A lower bound worked in full for methylphosphine (CH₃PH₂), (4e, 4o)

The model geometry is Cs, with these bond lengths in Å: C–P 1.86; C–H1, C–H3 1.10; C–H2 1.09; P–H4, P–H5 1.42. Angles: H2–C–P 114°, H1–C–P 109°, H4–P–C 97°. Dihedrals: H2–C–P–H4 −47°, H1–C–P–H4 75°, H3–C–P–H4 −169°. H is the Coulomb Hamiltonian of 4 electrons in the 4 natural orbitals of a ¹A′ CASSCF/cc-pVDZ solution, with 11 inner orbitals (9 a′, 2 a″) kept full.

Orbitals (Cs labels; main atomic weights):
1 (a′): σ(C–H1, C–H3); H1/H3 1s 45%, C 2p 35%
2 (a″): σ(C–H1, C–H3); C 2p 55%, H1/H3 1s 43%
3 (a″): σ*(C–H1, C–H3); H1/H3 1s 54%, C 2p 40%
4 (a′): σ*(C–H1, C–H3); H1/H3 1s 52%, C 2s 24%

With E_pq = Σ_σ a†_pσ a_qσ, and leaving out the constant energy of the nuclei and inner orbitals, H = Σ h_pq E_pq + ½ Σ (pq|rs)(E_pq E_rs − δ_qr E_ps). The integrals below, rounded to whole millihartrees (mEh), define this finite model, whose lower bounds say nothing about the continuum. Those not related to them by permutation symmetry are zero.
h₁₁ = −2210, h₂₂ = −1987, h₃₃ = −1247, h₄₄ = −1303, h₁₄ = 232, h₂₃ = 158
(11|11) = 592, (22|22) = 521, (33|33) = 580, (44|44) = 607, (11|22) = 522, (11|33) = 526, (11|44) = 579, (22|33) = 528, (22|44) = 520, (33|44) = 551
(12|12) = 132, (13|13) = 51, (14|14) = 124, (23|23) = 119, (24|24) = 63, (34|34) = 125
(11|14) = −88, (11|23) = −37, (12|13) = 33, (12|24) = 47, (12|34) = 118, (13|24) = 55, (13|34) = 40, (14|22) = −49, (14|23) = 95, (14|33) = −65, (14|44) = −92, (22|23) = −51, (23|33) = −78, (23|44) = −39, (24|34) = 54

Enclose its lowest singlet energy E by a trial state and a certificate short enough to check.

Energy bounds are rounded outwards (lower ones down, upper ones up), and floors on eigenvalues and the certificate's constant are rounded down. Gaps come from the printed energies.

The determinant Φ with occupations |2200⟩ has E₀ = 2h₁₁ + 2h₂₂ + (11|11) + (22|22) + 4(11|22) − 2(12|12) = −5457. These orthogonal functions have its spin:
E₃₂E₄₁Φ, with squared norm 4 and coupling to Φ −2(13|24) + 4(14|23) = 270
E₃₂²Φ/2, with coupling to Φ (23|23) = 119, lies −2h₂₂ + 2h₃₃ − (22|22) + (33|33) − 4(11|22) + 4(11|33) + 2(12|12) − 2(13|13) = 1717 above it
E₄₁²Φ/2, with coupling to Φ (14|14) = 124
E₄₂²Φ/2, with coupling to Φ (24|24) = 63
E₃₁²Φ/2, with coupling to Φ (13|13) = 51
On Φ and these, H − E₀ has the lower triangle [0; 270, 7974; 119, 144, 1717; 124, 144, 0, 1959; 63, −346, 125, 132, 1698; 51, −346, 132, 125, 0, 1964]. The coefficients 1, −0.03, −0.06, −0.06, −0.03, −0.02 give E ≤ −5457 − 26.9152/1.0121 ≤ −5483.59. Full CI, which is numerically exact, gives E ≤ −5491.443, so the correlation energy E₀ − E is 34.443 mEh.

On 4 electrons, H is a sum over pairs of K = (h + h′)/3 + v, where h and h′ act on the pair's two electrons and v is their repulsion. A singlet has on average 3 singlet and 3 triplet pairs. Each costs at least K's lowest eigenvalue for its spin (the D condition). The normalized pair 11 has 2×(−2210)/3 + 592 = −881.3, and 12 has (−2210 − 1987)/3 + 522 ± 132. Here are K's blocks, as rounded lower triangles, each with a floor on its eigenvalues that was proved by exact elimination.
Singlet 11, 14, 22, 23, 33, 44: [−881.3; −15.1, −468.0; 132.0, 66.5, −803.7; 46.7, 173.0, 2.4, −431.0; 51.0, 56.6, 119.0, −35.8, −251.3; 124.0, −20.7, 63.0, 76.4, 125.0, −261.7] ≥ −995.6
Singlet 12, 13, 24, 34: [−745.0; 48.7, −575.3; 75.3, 213.0, −513.7; 150.0, 52.3, 67.7, −174.0] ≥ −795.2
Triplet 12, 13, 24, 34: [−1009.0; −17.3, −677.3; 18.7, 23.0, −639.7; −40.0, 27.7, −40.3, −424.0] ≥ −1013.3
Triplet 14, 23: [−716.0; 63.0, −669.0] ≥ −759.8
So E ≥ −3×995.6 − 3×1013.3 = −6026.7, a gap of 1554% of the correlation energy.

Holes give the Q condition. The full shell has the Fock elements F₁₁ = −2210 + 592 + 2×522 − 132 + 2×526 − 51 + 2×579 − 124 = 1329, F₂₂ = −1987 + 521 + 2×522 − 132 + 2×528 − 119 + 2×520 − 63 = 1360, F₃₃ = −1247 + 580 + 2×526 − 51 + 2×528 − 119 + 2×551 − 125 = 2248, F₄₄ = −1303 + 607 + 2×579 − 124 + 2×520 − 63 + 2×551 − 125 = 2292, F₁₄ = −263 and F₂₃ = −210, and the energy tr(h + F) = 482. Its 4 holes have −F for h and the same repulsion, and form 3 singlet and 3 triplet pairs.
Singlet 11, 14, 22, 23, 33, 44: [−294.0; −0.5, −504.0; 132.0, 66.5, −385.7; 46.7, 173.0, 26.9, −555.7; 51.0, 56.6, 119.0, −11.3, −918.7; 124.0, −6.1, 63.0, 76.4, 125.0, −921.0] ≥ −1066.3
Singlet 12, 13, 24, 34: [−242.3; 66.0, −615.3; 85.7, 213.0, −634.3; 150.0, 62.7, 85.0, −837.3] ≥ −890.0
Triplet 12, 13, 24, 34: [−506.3; 0, −717.3; 8.3, 23.0, −760.3; −40.0, 17.3, −23.0, −1087.3] ≥ −1092.6
Triplet 14, 23: [−752.0; 63.0, −793.7] ≥ −839.3
So E ≥ 482 − 3×1066.3 − 3×1092.6 = −5994.7, a gap of 1461%.

Subtracting squares first does better. Let γ_pq = ⟨E_pq⟩ and Γ_pq,rs = Σ_στ ⟨a†_pσ a†_qτ a_sτ a_rσ⟩ = Γ_qp,sr = Γ_rs,pq in a real state, so that ⟨H⟩ = Σ h_pq γ_pq + ½ Σ (pr|qs) Γ_pq,rs. ‖B‖² is ⟨B†B⟩ summed over any spin components, P†_pq = a†_p↑a†_q↓ + a†_q↑a†_p↓ (one term if p = q), and σ_pq = a†_p σ a_q with Pauli's matrices.
s₁ = ‖P†₁₂ + 0.29P†₂₄ + 0.21P†₁₃ + 0.09P†₃₄‖² = 2.2726 − 1.0441γ₁₁ − 1.0841γ₂₂ − 0.0522γ₃₃ − 0.0922γ₄₄ − 0.6178γ₁₄ − 0.4722γ₂₃ + Γ₁₂,₁₂ + Γ₁₂,₂₁ + 0.0441Γ₁₃,₁₃ + 0.0441Γ₁₃,₃₁ + 0.0841Γ₂₄,₂₄ + 0.0841Γ₂₄,₄₂ + 0.0081Γ₃₄,₃₄ + 0.0081Γ₃₄,₄₃ + 0.42Γ₁₂,₁₃ + 0.58Γ₁₂,₂₄ + 0.42Γ₁₂,₃₁ + 0.18Γ₁₂,₃₄ + 0.58Γ₁₂,₄₂ + 0.18Γ₁₂,₄₃ + 0.1218Γ₁₃,₂₄ + 0.0378Γ₁₃,₃₄ + 0.1218Γ₁₃,₄₂ + 0.0378Γ₁₃,₄₃ + 0.0522Γ₂₄,₃₄ + 0.0522Γ₂₄,₄₃
s₂ = ‖P†₂₂ + 0.68P†₁₁ + 0.1P†₃₃ + 0.1P†₄₄‖² = 1.4824 − 0.4624γ₁₁ − γ₂₂ − 0.01γ₃₃ − 0.01γ₄₄ + 0.2312Γ₁₁,₁₁ + 0.5Γ₂₂,₂₂ + 0.005Γ₃₃,₃₃ + 0.005Γ₄₄,₄₄ + 0.68Γ₁₁,₂₂ + 0.068Γ₁₁,₃₃ + 0.068Γ₁₁,₄₄ + 0.1Γ₂₂,₃₃ + 0.1Γ₂₂,₄₄ + 0.01Γ₃₃,₄₄
s₃ = ‖P†₂₂ + 0.8P†₁₄ + 0.32P†₂₃ + 0.08P†₃₃‖² = 2.4912 − 0.64γ₁₁ − 1.1024γ₂₂ − 0.1088γ₃₃ − 0.64γ₄₄ − 0.6912γ₂₃ + 0.64Γ₁₄,₁₄ + 0.64Γ₁₄,₄₁ + 0.5Γ₂₂,₂₂ + 0.1024Γ₂₃,₂₃ + 0.1024Γ₂₃,₃₂ + 0.0032Γ₃₃,₃₃ + 1.6Γ₁₄,₂₂ + 0.512Γ₁₄,₂₃ + 0.512Γ₁₄,₃₂ + 0.128Γ₁₄,₃₃ + 0.64Γ₂₂,₂₃ + 0.08Γ₂₂,₃₃ + 0.0512Γ₂₃,₃₃
s₄ = ‖E₂₃ + 0.9E₁₄ + 0.14E₃₂ + 0.14E₄₁‖² = 0.0196γ₁₁ + 0.0196γ₂₂ + γ₃₃ + 0.81γ₄₄ + 0.8296Γ₁₄,₄₁ + 1.0196Γ₂₃,₃₂ + 0.252Γ₁₁,₄₄ + 0.532Γ₁₂,₄₃ + 1.8392Γ₁₃,₄₂ + 0.28Γ₂₂,₃₃
s₅ = ‖σ₁₄ + 0.36σ₂₃ − 0.09σ₄₁ − 0.06σ₃₂‖² = 0.0243γ₁₁ + 0.0108γ₂₂ + 0.3888γ₃₃ + 3γ₄₄ − 2.0162Γ₁₄,₁₄ − 1.0081Γ₁₄,₄₁ − 0.2664Γ₂₃,₂₃ − 0.1332Γ₂₃,₃₂ + 0.54Γ₁₁,₄₄ + 0.3696Γ₁₂,₃₄ + 0.1848Γ₁₂,₄₃ − 1.4616Γ₁₃,₂₄ − 0.7308Γ₁₃,₄₂ + 0.1296Γ₂₂,₃₃
s₆ = ‖E₂₄ + 0.88E₁₃ + 0.06E₄₂ + 0.05E₃₁‖² = 0.0025γ₁₁ + 0.0036γ₂₂ + 0.7744γ₃₃ + γ₄₄ + 0.7769Γ₁₃,₃₁ + 1.0036Γ₂₄,₄₂ + 0.088Γ₁₁,₃₃ + 0.2056Γ₁₂,₃₄ + 1.766Γ₁₄,₃₂ + 0.12Γ₂₂,₄₄
s₇ = ‖P†₁₁ + 0.56P†₂₃ − 0.13P†₁₄ + 0.08P†₄₄‖² = 1.6674 − 1.0169γ₁₁ − 0.3136γ₂₂ − 0.3136γ₃₃ − 0.0233γ₄₄ + 0.2808γ₁₄ + 0.5Γ₁₁,₁₁ + 0.0169Γ₁₄,₁₄ + 0.0169Γ₁₄,₄₁ + 0.3136Γ₂₃,₂₃ + 0.3136Γ₂₃,₃₂ + 0.0032Γ₄₄,₄₄ − 0.26Γ₁₁,₁₄ + 1.12Γ₁₁,₂₃ + 0.08Γ₁₁,₄₄ − 0.1456Γ₁₄,₂₃ − 0.1456Γ₁₄,₃₂ − 0.0208Γ₁₄,₄₄ + 0.0896Γ₂₃,₄₄
s₈ = ‖P†₁₄ + 0.21P†₁₁ − 0.14P†₂₃ + 0.03P†₄₄‖² = 2.0842 − 1.0441γ₁₁ − 0.0196γ₂₂ − 0.0196γ₃₃ − 1.0009γ₄₄ − 0.48γ₁₄ + 0.02205Γ₁₁,₁₁ + Γ₁₄,₁₄ + Γ₁₄,₄₁ + 0.0196Γ₂₃,₂₃ + 0.0196Γ₂₃,₃₂ + 0.00045Γ₄₄,₄₄ + 0.42Γ₁₁,₁₄ − 0.0588Γ₁₁,₂₃ + 0.0063Γ₁₁,₄₄ − 0.28Γ₁₄,₂₃ − 0.28Γ₁₄,₃₂ + 0.06Γ₁₄,₄₄ − 0.0084Γ₂₃,₄₄

In ⟨H⟩ − 146s₁ − 189.6s₂ − 56s₃ − 229.2s₄ − 36.4s₅ − 182.9s₆ − 53s₇ − 59s₈, these coefficients change:
constant: −2.2726×146 − 1.4824×189.6 − 2.4912×56 − 1.6674×53 − 2.0842×59 ≥ −963.71
γ₁₁: −2210 + 1.0441×146 + 0.4624×189.6 + 0.64×56 − 0.0196×229.2 − 0.0243×36.4 − 0.0025×182.9 + 1.0169×53 + 1.0441×59 ≈ −1824.39
γ₂₂: −1987 + 1.0841×146 + 189.6 + 1.1024×56 − 0.0196×229.2 − 0.0108×36.4 − 0.0036×182.9 + 0.3136×53 + 0.0196×59 ≈ −1565.15
γ₃₃: −1247 + 0.0522×146 + 0.01×189.6 + 0.1088×56 − 229.2 − 0.3888×36.4 − 0.7744×182.9 + 0.3136×53 + 0.0196×59 ≈ −1598.6
γ₄₄: −1303 + 0.0922×146 + 0.01×189.6 + 0.64×56 − 0.81×229.2 − 3×36.4 − 182.9 + 0.0233×53 + 1.0009×59 ≈ −1669.27
γ₁₄: 464 + 0.6178×146 − 0.2808×53 + 0.48×59 ≈ 567.64
γ₂₃: 316 + 0.4722×146 + 0.6912×56 ≈ 423.65
Γ₁₁,₁₁: 296 − 0.2312×189.6 − 0.5×53 − 0.02205×59 ≈ 224.36
Γ₁₂,₁₂: 522 − 146 = 376
Γ₁₂,₂₁: 132 − 146 = −14
Γ₁₃,₁₃: 526 − 0.0441×146 ≈ 519.56
Γ₁₃,₃₁: 51 − 0.0441×146 − 0.7769×182.9 ≈ −97.53
Γ₁₄,₁₄: 579 − 0.64×56 + 2.0162×36.4 − 0.0169×53 − 59 ≈ 556.65
Γ₁₄,₄₁: 124 − 0.64×56 − 0.8296×229.2 + 1.0081×36.4 − 0.0169×53 − 59 ≈ −125.19
Γ₂₂,₂₂: 260.5 − 0.5×189.6 − 0.5×56 = 137.7
Γ₂₃,₂₃: 528 − 0.1024×56 + 0.2664×36.4 − 0.3136×53 − 0.0196×59 ≈ 514.19
Γ₂₃,₃₂: 119 − 0.1024×56 − 1.0196×229.2 + 0.1332×36.4 − 0.3136×53 − 0.0196×59 ≈ −133.36
Γ₂₄,₂₄: 520 − 0.0841×146 ≈ 507.72
Γ₂₄,₄₂: 63 − 0.0841×146 − 1.0036×182.9 ≈ −132.84
Γ₃₃,₃₃: 290 − 0.005×189.6 − 0.0032×56 ≈ 288.87
Γ₃₄,₃₄: 551 − 0.0081×146 ≈ 549.82
Γ₃₄,₄₃: 125 − 0.0081×146 ≈ 123.82
Γ₄₄,₄₄: 303.5 − 0.005×189.6 − 0.0032×53 − 0.00045×59 ≈ 302.36
Γ₁₁,₁₄: −176 + 0.26×53 − 0.42×59 = −187
Γ₁₁,₂₂: 132 − 0.68×189.6 ≈ 3.07
Γ₁₁,₂₃: 66 − 1.12×53 + 0.0588×59 ≈ 10.11
Γ₁₁,₃₃: 51 − 0.068×189.6 − 0.088×182.9 ≈ 22.01
Γ₁₁,₄₄: 124 − 0.068×189.6 − 0.252×229.2 − 0.54×36.4 − 0.08×53 − 0.0063×59 ≈ 29.08
Γ₁₂,₁₃: −74 − 0.42×146 = −135.32
Γ₁₂,₂₄: 94 − 0.58×146 = 9.32
Γ₁₂,₃₁: 66 − 0.42×146 = 4.68
Γ₁₂,₃₄: 110 − 0.18×146 − 0.3696×36.4 − 0.2056×182.9 ≈ 32.66
Γ₁₂,₄₂: −98 − 0.58×146 = −182.68
Γ₁₂,₄₃: 190 − 0.18×146 − 0.532×229.2 − 0.1848×36.4 ≈ 35.06
Γ₁₃,₂₄: 236 − 0.1218×146 + 1.4616×36.4 ≈ 271.42
Γ₁₃,₃₄: 80 − 0.0378×146 ≈ 74.48
Γ₁₃,₄₂: 190 − 0.1218×146 − 1.8392×229.2 + 0.7308×36.4 ≈ −222.73
Γ₁₃,₄₃: −130 − 0.0378×146 ≈ −135.52
Γ₁₄,₂₂: 94 − 1.6×56 = 4.4
Γ₁₄,₂₃: 236 − 0.512×56 + 0.1456×53 + 0.28×59 ≈ 231.56
Γ₁₄,₃₂: 110 − 0.512×56 − 1.766×182.9 + 0.1456×53 + 0.28×59 ≈ −217.44
Γ₁₄,₃₃: 80 − 0.128×56 ≈ 72.83
Γ₁₄,₄₄: −184 + 0.0208×53 − 0.06×59 ≈ −186.44
Γ₂₂,₂₃: −102 − 0.64×56 = −137.84
Γ₂₂,₃₃: 119 − 0.1×189.6 − 0.08×56 − 0.28×229.2 − 0.1296×36.4 ≈ 26.67
Γ₂₂,₄₄: 63 − 0.1×189.6 − 0.12×182.9 ≈ 22.09
Γ₂₃,₃₃: −156 − 0.0512×56 ≈ −158.87
Γ₂₃,₄₄: 108 − 0.0896×53 + 0.0084×59 ≈ 103.75
Γ₂₄,₃₄: −78 − 0.0522×146 ≈ −85.62
Γ₂₄,₄₃: 108 − 0.0522×146 ≈ 100.38
Γ₃₃,₄₄: 125 − 0.01×189.6 ≈ 123.1
Sharing each, unrounded, among its equal moments gives new integrals, and a new K.
Singlet 11, 14, 22, 23, 33, 44: [−767.53; 1.56, −733.08; 3.07, 3.11, −768.04; 7.15, 7.06, 2.39, −673.76; 22.01, 51.50, 26.67, −12.48, −487.99; 29.08, 1.96, 22.09, 73.36, 123.10, −508.13] ≥ −771.10
Singlet 12, 13, 24, 34: [−767.85; 5.29, −718.97; 7.93, 24.35, −703.26; 33.86, 64.09, 77.99, −415.66] ≥ −771.11
Triplet 12, 13, 24, 34: [−739.85; 0.61, −523.90; 1.39, 247.07, −437.58; −1.20, 10.39, −22.39, −663.29] ≥ −739.88
Triplet 14, 23: [−482.71; 224.50, −407.04] ≥ −672.55
So E ≥ −963.71 − 3×771.11 − 3×739.88 = −5496.68, a gap of 15%, and with the short trial state −5496.68 ≤ E ≤ −5483.59.

What each square buys, with the weights optimized afresh each time:
square | E ≥ with those up to it | E ≥ with all but it
s₁ | −5795 | −5780
s₂ | −5595.3 | −5749
s₃ | −5543.7 | −5525.1
s₄ | −5520.6 | −5536.8
s₅ | −5513.2 | −5505.7
s₆ | −5510.5 | −5504.6
s₇ | −5508.1 | −5509.8
s₈ | −5496.0 | −5508.1

A semidefinite program over all squares of aa, a†a† and a†a (DQG) certifies −5492.382 (a gap of 2.7%, in 0.03 s). Adding T1 and T2′, the sums of two squares of cubic operators whose three-electron terms cancel, gives −5491.449 (a gap of 0.017%, in 0.07 s).